Quantum Max Cut on a tube of 3 stacked squares, with weights

On 12 qubits, hᵢⱼ = (1 − SWAPᵢⱼ)/2 projects on a singlet. Bound the top eigenvalue λ of Σ w hᵢⱼ over the 20 edges:
w = 3 on 1–2, 1–4, 1–5, 2–3, 2–6, 3–4, 3–7, 4–8, 5–9, 6–10, 7–11, 8–12, 9–10, 9–12, 10–11, 11–12
w = 2 on 5–6, 5–8, 6–7, 7–8

Bounds are rounded outwards (lower ones down, upper ones up). Percentages come from the printed bounds, and the share of λ that the cut achieves is rounded down.

Any state's score bounds λ from below. A maximum cut, {1,3,6,8,9,11} | {2,4,5,7,10,12}, takes every edge, and scores 56/2 as a product state. Singlets on the matching 1–4, 2–3, 5–9, 6–10, 7–11, 8–12 leave 1/4 on the other edges, and score 18 + 38/4 = 27.5.

From above, a star of d edges has Σh ≤ (d+1)/2, so the positive parts of 2⟨h⟩ − 1 form a fractional matching. Its dual, yᵢ + yⱼ ≥ w with y = 3 on {1,3,6,8,9,11} (0 elsewhere), gives λ ≤ (56 + 18)/2 = 37.

Squares of Hermitian operators are nonnegative, and expand by h² = h and {hᵢⱼ, hᵢₖ} = (hᵢⱼ + hᵢₖ − hⱼₖ)/2. Images are under the 16 symmetries generated by (2 4)(6 8)(10 12), (1 2)(3 4)(5 6)(7 8)(9 10)(11 12) and (1 9)(2 10)(3 11)(4 12).
  (2 − (h₁,₂ + h₁,₄ + h₁,₅))² = 4 − 2(h₁,₂ + h₁,₄ + h₁,₅) − 0.5(h₂,₄ + h₂,₅ + h₄,₅), weight 24, 8 images
  (10 − 5(h₁,₅ + h₅,₉) − 3(h₅,₆ + h₅,₈))² = 100 − 47.5(h₁,₅ + h₅,₉) − 31.5(h₅,₆ + h₅,₈) − 7.5(h₁,₆ + h₁,₈ + h₆,₉ + h₈,₉) − 12.5h₁,₉ − 4.5h₆,₈, weight 1, 4 images
The weighted sum is ≥ 0, with constant 8×24×4 + 4×100 = 1168. Dropping non-edges, each coefficient of −h should reach 32w:
  8 edges like 1–2: 2×24×2 = 96
  8 edges like 1–5: 24×2 + 47.5 = 95.5, short by 0.5 each
  5–6, 5–8, 6–7, 7–8: 2×31.5 = 63, short by 1 each
Since h ≤ 1, λ ≤ (1168 + 8)/32 = 36.75.

Diagonalization certifies 35.2418 ≤ λ ≤ 35.2419. Measured from the lower end, the stars are 5.0% off and these squares 4.3%. At level k of a hierarchy, a semidefinite program finds the best sum of squares of degree-k polynomials in Paulis or swaps:
  Pauli level 1 (10 moments): λ ≤ 56.0001, 59% off
  swap level 1 (140 moments): λ ≤ 35.6335, 1.1% off
  Pauli level 2 (140 moments, 0.3 s): λ ≤ 35.4183, 0.50% off
  swap level 1 plus products of two edges (632 moments, 2 s): λ ≤ 35.2419, <0.001% off

Uncertified ⟨h⟩ at swap level 1 (in brackets, the top eigenstate), for one edge of each symmetry class: 0.65 (0.65) on 1–2, 0.65 (0.63) on 1–5, 0.55 (0.57) on 5–6.

Total spin 6 scores 0. For each lower total spin S, the top eigenvalue, and its bound from swap level 1 with ⟨hS²⟩ = S(S+1)⟨h⟩ imposed:
  S = 5, irrep [11,1], dimension 12 − 1 = 11: x/2 ≈ 9.386, where x² − 29x + 192 = 0; bound 9.428
  S = 4, irrep [10,2], dimension 66 − 12 = 54: 17.667; bound 18.316
  S = 3, irrep [9,3], dimension 220 − 66 = 154: 24.578; bound 25.441
  S = 2, irrep [8,4], dimension 495 − 220 = 275: 29.853; bound 30.547
  S = 1, irrep [7,5], dimension 792 − 495 = 297: 33.405; bound 33.938
  S = 0, irrep [6,6], dimension 924 − 792 = 132: 35.242; bound 35.634
Only S = 0 has a bound reaching λ.

By the printed squares alone, the cut achieves 28/36.75 ≥ 76.1% of λ.